H₄³⁺ as an irregular planar cluster, lowest π state: a two-sided bound from Temple's inequality, with the next level bounded by Sturmians

An electron moves around these fixed nuclei, with positions (x, y, z) in bohr:
  1: charge 1 at (−1.2, 0, 0)
  2: charge 1 at (−0.2, −0.1, 0)
  3: charge 1 at (0.6, 0.8, 0)
  4: charge 1 at (0.8, −0.6, 0)
E is the lowest level that is odd in z. In atomic units, without the constant repulsion between the nuclei, H = −∇²/2 + V, where V is the sum over the nuclei of −(charge)/(distance from the nucleus). The lowest such state is χ = z times a positive function, as it has no nodes beyond those that its symmetry forces. Since ∇²χ = 0, ∇²(χf) = χΔf, where Δf = ∇²f + 2∇χ·∇f/χ.
A variational calculation with many Gaussians gives E ≈ −1.4348 (computed). It guides the search, but the proof does not rely on it. The task is to bound E from both sides, without a basis set. Proved bounds are rounded outwards at each step, and the window comes from the printed bounds.

Let E₁ be the next level among states that are odd in z, as the lowest one is. On these states (H − E)(H − E₁) ≥ 0, as no level lies between. For a trial state with mean ⟨H⟩ < E₁ and variance σ² = ⟨H²⟩ − ⟨H⟩², that gives
  ⟨H⟩ − σ²/(E₁ − ⟨H⟩) ≤ E ≤ ⟨H⟩ (Temple's inequality).
E₁ may be replaced by a proved lower bound that is still above ⟨H⟩, but not by a variational estimate, which is too high. So first bound E₁ from below.

Let T = (k² − ∇²)/2. By the Birman–Schwinger principle, H has as many levels below −k²/2 as −kT⁻¹V has eigenvalues above k. For one nucleus of charge Z, that operator's eigenvalues are Z/n, and its eigenfunctions are the Sturmians of shell n, which are hydrogen-like orbitals that all have the exponent k. Keep the shells n ≤ N on each nucleus, and raise its other eigenvalues to Z/(N + 1). In the inner product ⟨f|T|g⟩, that gives
  −kT⁻¹V ≤ C + F,
where the number C is the sum of Z/(N + 1) over the nuclei, and F is the sum of Z(1/n − 1/(N + 1)) times the projection on each shell that is kept. F has finite rank, so its eigenvalues are those of a small matrix of the Sturmians' overlaps. These are polynomials times exponentials, such as (1 + kR) exp(−kR) for two 1s Sturmians a distance R apart. If C plus F's second largest eigenvalue on these states is at most k, then E₁ ≥ −k²/2. Here are the smallest such k, rounded up, as shells are added:
  N | size of the matrix | C | k | F's two largest eigenvalues | −k²/2, rounded down
  2 | 4 | 1.333 | 1.46 | 0.450, 0.122 | −1.07
  3 | 16 | 1.000 | 1.34 | 0.780, 0.340 | −0.90
At k = 1.34, the condition was verified in interval arithmetic, which proves E₁ ≥ −0.9.

Terms that are alike share a coefficient, and are written as sums:
  Σ is over all the nuclei
  Σ_A is over nucleus 1
  Σ_B is over nucleus 2
  Σ_C is over nucleus 3
  Σ_K is over the pair (1, 2), 1.0 apart
  Σ_L is over the pair (2, 4), 1.1 apart
  Σ_M is over the pair (2, 3), 1.2 apart
  Σ_N is over the pair (3, 4), 1.4 apart
Inside a sum, a is the electron's distance from the first nucleus and b from the second. So |∇a| = 1 and Δa = 4/a, and c = ∇a·∇b is the cosine of the angle between the directions to the two nuclei. Also r² = x² + y² + z².

Now take ψ = χP, with P a combination of Slater-like functions, so that Hψ = χ(VP − ΔP/2). The variance is the mean square of Hψ/ψ − ⟨H⟩, the deviation of the local energy. The tables of regions show where that is large, but do not steer the search. Each round scans a fixed list of functions, with exponents and constants sized from the variational calculation, skipping any that are nearly combinations of those in use. Of the candidates that do not raise ⟨H⟩ too far, it keeps the one that gives the least σ². The others shown are sampled afterwards, favouring a low σ² or ⟨H⟩ but leaving out near-ties with the one kept. These rounds are only computed, and the last state is then treated rigorously.

Using the computed E, draw an exponent at random near 0.9√(−2E), and round it. Start with equal orbitals on all the nuclei, P = Σ(exp(−1.6a)).
Then ⟨H⟩ ≈ −1.40 and σ² ≈ 0.14. Temple's correction is about 0.14/0.50 ≈ 0.28.

Round 1. The variance comes from these regions:
  region | probability | share of σ² | mean deviation there
  within 0.3 of nucleus 1 | under 0.5% | 9% | 4.4
  within 0.3 of nucleus 2 | under 0.5% | 4% | 2.3
  within 0.3 of nucleus 3 | under 0.5% | 8% | 4.1
  within 0.3 of nucleus 4 | under 0.5% | 8% | 4.0
  in between | 97% | 71% | −0.01
  over 3 from every nucleus | 3% | under 0.5% | −0.04
Some of the candidates have these Laplacians:
  f = Σ_B(a² exp(−1.6a)), Δf = Σ_B((10 − 12.8a + 2.56a²) exp(−1.6a)).
  f = Σ_K(exp(−1.6b)/(2 + a)), Δf = Σ_K((−6.4/(b(2 + a)) + 2.56/(2 + a) − 4/(a(2 + a)²) + 3.2c/(2 + a)² + 2/(2 + a)³) exp(−1.6b)).
  f = Σ_L((a + b) exp(−0.8a − 0.8b)), Δf = Σ_L((4/a − 3.2(a + b)/a + 4/b − 3.2(a + b)/b − 3.2(1 + c) + 1.28(1 + c)(a + b)) exp(−0.8a − 0.8b)).
  f = Σ_C(a³ exp(−1.6a)), Δf = Σ_C((18a − 16a² + 2.56a³) exp(−1.6a)).
  f = Σ_N(a² exp(−1.6b)), Δf = Σ_N((10 − 6.4a²/b + 2.56a² − 6.4ac) exp(−1.6b)).
  f = Σ_K(a exp(−1.6b)), Δf = Σ_K((4/a − 6.4a/b + 2.56a − 3.2c) exp(−1.6b)).
  f = Σ_B(a exp(−1.6a)), Δf = Σ_B((4/a − 9.6 + 2.56a) exp(−1.6a)).
With the coefficients that minimize σ² for each of the 90 candidates, the results include:
  function | its coefficient | ⟨H⟩ | σ²
  Σ_B(a² exp(−1.6a)) | 0.57 | −1.380 | 0.0800
  Σ_K(exp(−1.6b)/(2 + a)) | 1.1 | −1.407 | 0.134
  Σ_L((a + b) exp(−0.8a − 0.8b)) | 1.3 | −1.402 | 0.0437
  Σ_C(a³ exp(−1.6a)) | 0.11 | −1.374 | 0.110
  Σ_N(a² exp(−1.6b)) | 0.067 | −1.400 | 0.137
  Σ_K(a exp(−1.6b)) | 1.3 | −1.425 | 0.0528
  Σ_B(a exp(−1.6a)) | 1.9 | −1.414 | 0.0411
Keep Σ_B(a exp(−1.6a)). Rounded, P = Σ(exp(−1.6a)) + 2 Σ_B(a exp(−1.6a)).
Then ⟨H⟩ ≈ −1.413 and σ² ≈ 0.041. Temple's correction is about 0.041/0.51 ≈ 0.080.

Round 2. The variance comes from these regions:
  region | probability | share of σ² | mean deviation there
  within 0.3 of nucleus 1 | under 0.5% | 4% | 2.1
  within 0.3 of nucleus 2 | under 0.5% | 9% | −3.0
  within 0.3 of nucleus 3 | under 0.5% | 3% | 2.1
  within 0.3 of nucleus 4 | under 0.5% | 3% | 2.0
  in between | 94% | 78% | −0.01
  over 3 from every nucleus | 6% | 3% | 0.14
Some of the candidates have these Laplacians:
  f = Σ_M(exp(−0.32a − 1.28b)), Δf = Σ_M((−1.28/a − 5.12/b + 0.1024(17 + 8c)) exp(−0.32a − 1.28b)).
  f = Σ_M(exp(−1.6a)/(2 + b)), Δf = Σ_M((−6.4/(a(2 + b)) + 2.56/(2 + b) − 4/(b(2 + b)²) + 3.2c/(2 + b)² + 2/(2 + b)³) exp(−1.6a)).
  f = Σ_A(a² exp(−3a)), Δf = Σ_A((10 − 24a + 9a²) exp(−3a)).
  f = Σ_K(exp(−1.6b)/(5 + a)), Δf = Σ_K((−6.4/(b(5 + a)) + 2.56/(5 + a) − 4/(a(5 + a)²) + 3.2c/(5 + a)² + 2/(5 + a)³) exp(−1.6b)).
  f = exp(−3√(2 + r²)), Δf = (9r²/(2 + r²) + 3r²/((2 + r²)√(2 + r²)) − 15/√(2 + r²)) exp(−3√(2 + r²)).
With the coefficients that minimize σ² for each of the 89 candidates, the results include:
  function | its coefficient | ⟨H⟩ | σ²
  Σ_M(exp(−0.32a − 1.28b)) | no gain (meaning under about 1%)
  Σ_M(exp(−1.6a)/(2 + b)) | 6.7 | −1.4240 | 0.0122
  Σ_A(a² exp(−3a)) | 0.61 | −1.4139 | 0.0406
  Σ_K(exp(−1.6b)/(5 + a)) | 11 | −1.4203 | 0.0164
  exp(−3√(2 + r²)) | 68 | −1.4304 | 0.0145
Keep Σ_M(exp(−1.6a)/(2 + b)). Rounded, P = Σ(exp(−1.6a)) + 3 Σ_B(a exp(−1.6a)) + 7 Σ_M(exp(−1.6a)/(2 + b)).
Then ⟨H⟩ ≈ −1.425 and σ² ≈ 0.012. Temple's correction is about 0.012/0.53 ≈ 0.023.

Round 3. The variance comes from these regions:
  region | probability | share of σ² | mean deviation there
  within 0.3 of nucleus 1 | under 0.5% | 1% | 0.6
  within 0.3 of nucleus 2 | under 0.5% | 4% | 0.8
  within 0.3 of nucleus 3 | under 0.5% | 3% | 1.1
  within 0.3 of nucleus 4 | under 0.5% | 1% | 0.5
  in between | 95% | 82% | −0.01
  over 3 from every nucleus | 5% | 9% | 0.14
Some of the candidates have these Laplacians:
  f = Σ_K((a + b)² exp(−0.8a − 0.8b)), Δf = Σ_K((8(a + b)/a − 3.2(a + b)²/a + 8(a + b)/b − 3.2(a + b)²/b + 4(1 + c) − 6.4(1 + c)(a + b) + 1.28(1 + c)(a + b)²) exp(−0.8a − 0.8b)).
  f = Σ_N(ab exp(−1.5a − 1.5b)), Δf = Σ_N((4a/b + 4b/a − 9a − 9b + 2c + 4.5ab − 3ac − 3bc + 4.5abc) exp(−1.5a − 1.5b)).
  f = Σ_N(ab exp(−2a − 2b)), Δf = Σ_N((4a/b + 4b/a − 12a − 12b + 2c + 8ab − 4ac − 4bc + 8abc) exp(−2a − 2b)).
  f = y exp(−3√(2 + r²)), Δf = (9r²y/(2 + r²) + 3r²y/((2 + r²)√(2 + r²)) − 21y/√(2 + r²)) exp(−3√(2 + r²)).
  f = Σ_C(exp(−4a)), Δf = Σ_C((16 − 16/a) exp(−4a)).
With the coefficients that minimize σ² for each of the 88 candidates, the results include:
  function | its coefficient | ⟨H⟩ | σ²
  Σ_K((a + b)² exp(−0.8a − 0.8b)) | −0.12 | −1.4300 | 0.00812
  Σ_N(ab exp(−1.5a − 1.5b)) | 4.6 | −1.4299 | 0.00758
  Σ_N(ab exp(−2a − 2b)) | 11 | −1.4279 | 0.00807
  Σ_L((a + b) exp(−0.8a − 0.8b)) | −0.23 | −1.4237 | 0.0120
  y exp(−3√(2 + r²)) | no gain
  Σ_C(exp(−4a)) | −0.29 | −1.4244 | 0.0115
Keep Σ_N(ab exp(−1.5a − 1.5b)). Rounded, P = Σ(exp(−1.6a)) + 2.6 Σ_B(a exp(−1.6a)) + 6 Σ_M(exp(−1.6a)/(2 + b)) + 5 Σ_N(ab exp(−1.5a − 1.5b)).
Then ⟨H⟩ ≈ −1.430 and σ² ≈ 0.0076. Temple's correction is about 0.0076/0.53 ≈ 0.014.

Round 4. The variance comes from these regions:
  region | probability | share of σ² | mean deviation there
  within 0.3 of nucleus 1 | under 0.5% | 3% | 0.8
  within 0.3 of nucleus 2 | under 0.5% | 3% | 0.6
  within 0.3 of nucleus 3 | under 0.5% | 1% | −0.29
  within 0.3 of nucleus 4 | under 0.5% | 3% | −0.9
  in between | 95% | 81% | −0.01
  over 3 from every nucleus | 5% | 9% | 0.11
Some of the candidates have these Laplacians:
  f = Σ_A(a exp(−4a)), Δf = Σ_A((4/a − 24 + 16a) exp(−4a)).
  f = Σ_L(exp(−0.8a − 1.6b)), Δf = Σ_L((−3.2/a − 6.4/b + 3.2 + 2.56c) exp(−0.8a − 1.6b)).
With the coefficients that minimize σ² for each of the 87 candidates, the results include:
  function | its coefficient | ⟨H⟩ | σ²
  Σ_B(a² exp(−1.6a)) | −0.43 | −1.4328 | 0.00465
  Σ_A(a exp(−4a)) | no gain
  Σ_K((a + b)² exp(−0.8a − 0.8b)) | −0.097 | −1.4330 | 0.00485
  exp(−3√(2 + r²)) | 36 | −1.4321 | 0.00496
  Σ_L(exp(−0.8a − 1.6b)) | 1.1 | −1.4305 | 0.00605
Keep Σ_B(a² exp(−1.6a)). Rounded, P = Σ(exp(−1.6a)) + 3.5 Σ_B(a exp(−1.6a)) + 6 Σ_M(exp(−1.6a)/(2 + b)) + 4 Σ_N(ab exp(−1.5a − 1.5b)) − 0.4 Σ_B(a² exp(−1.6a)).
Then ⟨H⟩ ≈ −1.4327 and σ² ≈ 0.0047. Temple's correction is about 0.0047/0.53 ≈ 0.0089.

Round 5. The variance comes from these regions:
  region | probability | share of σ² | mean deviation there
  within 0.3 of nucleus 1 | under 0.5% | 4% | 0.6
  within 0.3 of nucleus 2 | under 0.5% | 2% | −0.11
  within 0.3 of nucleus 4 | under 0.5% | 3% | −0.6
  over 3 from every nucleus | 3% | 1% | 0.004
  elsewhere | 97% | 90% | within ±0.005
Some of the candidates have these Laplacians:
  f = Σ_N(exp(−0.8a − 0.8b)/(a + b)), Δf = Σ_N((−3.2/(a(a + b)) − 3.2/(b(a + b)) + 1.28(1 + c)/(a + b) − 4/(a(a + b)²) − 4/(b(a + b)²) + 3.2(1 + c)/(a + b)² + 4(1 + c)/(a + b)³) exp(−0.8a − 0.8b)).
  f = Σ_M(exp(−1.6b)/(2 + a)), Δf = Σ_M((−6.4/(b(2 + a)) + 2.56/(2 + a) − 4/(a(2 + a)²) + 3.2c/(2 + a)² + 2/(2 + a)³) exp(−1.6b)).
  f = Σ_N(exp(−1.5a − 1.5b)), Δf = Σ_N((−6/a − 6/b + 4.5 + 4.5c) exp(−1.5a − 1.5b)).
With the coefficients that minimize σ² for each of the 86 candidates, the results include:
  function | its coefficient | ⟨H⟩ | σ²
  Σ_N(exp(−0.8a − 0.8b)/(a + b)) | 1.4 | −1.4335 | 0.00306
  Σ_K(a exp(−1.6b)) | no gain
  Σ_M(exp(−1.6b)/(2 + a)) | no gain
  Σ_N(exp(−1.5a − 1.5b)) | 2.2 | −1.4333 | 0.00315
Keep Σ_N(exp(−0.8a − 0.8b)/(a + b)). Rounded, P = Σ(exp(−1.6a)) + 4 Σ_B(a exp(−1.6a)) + 7 Σ_M(exp(−1.6a)/(2 + b)) + 5 Σ_N(ab exp(−1.5a − 1.5b)) − 0.5 Σ_B(a² exp(−1.6a)) + 1.4 Σ_N(exp(−0.8a − 0.8b)/(a + b)).
Then ⟨H⟩ ≈ −1.4335 and σ² ≈ 0.0031. Temple's correction is about 0.0031/0.53 ≈ 0.0058.

Round 6. The variance comes from these regions:
  region | probability | share of σ² | mean deviation there
  within 0.3 of nucleus 1 | under 0.5% | 3% | 0.4
  within 0.3 of nucleus 2 | under 0.5% | 4% | −0.22
  within 0.3 of nucleus 3 | under 0.5% | 1% | 0.23
  within 0.3 of nucleus 4 | under 0.5% | 1% | −0.32
  in between | 97% | 89% | within ±0.005
  over 3 from every nucleus | 3% | 2% | −0.021
Some of the candidates have these Laplacians:
  f = Σ_L(a² exp(−1.6b)), Δf = Σ_L((10 − 6.4a²/b + 2.56a² − 6.4ac) exp(−1.6b)).
  f = Σ_M(ab exp(−0.8a − 0.8b)), Δf = Σ_M((4a/b + 4b/a − 1.6a(3 + c) − 1.6b(3 + c) + 2c + 1.28ab(1 + c)) exp(−0.8a − 0.8b)).
With the coefficients that minimize σ² for each of the 85 candidates, the results include:
  function | its coefficient | ⟨H⟩ | σ²
  Σ_C(a³ exp(−1.6a)) | 0.026 | −1.4337 | 0.00294
  Σ_K((a + b)² exp(−0.8a − 0.8b)) | −0.095 | −1.4338 | 0.00270
  Σ_L(a² exp(−1.6b)) | no gain
  Σ_M(ab exp(−0.8a − 0.8b)) | 0.35 | −1.4341 | 0.00257
  Σ_N(exp(−1.5a − 1.5b)) | −3.2 | −1.4336 | 0.00301
Keep Σ_M(ab exp(−0.8a − 0.8b)). Rounded, P = Σ(exp(−1.6a)) + 4 Σ_B(a exp(−1.6a)) + 7 Σ_M(exp(−1.6a)/(2 + b)) + 5 Σ_N(ab exp(−1.5a − 1.5b)) − 0.8 Σ_B(a² exp(−1.6a)) + 1.5 Σ_N(exp(−0.8a − 0.8b)/(a + b)) + 0.35 Σ_M(ab exp(−0.8a − 0.8b)).
Then ⟨H⟩ ≈ −1.4341 and σ² ≈ 0.0026. Temple's correction is about 0.0026/0.53 ≈ 0.0049.
In one more round, the best candidate cuts σ² by less than 13%, so stop here.

For the last state kept, integration with interval arithmetic on boxes, with separate bounds at the nuclei and far away, gives −1.43453 ≤ ⟨H⟩ ≤ −1.43369 and σ² ≤ 0.00268. Temple's correction is at most 0.00268/0.533 ≤ 0.00503, which proves −1.43956 ≤ E ≤ −1.43369, a window of 0.0059.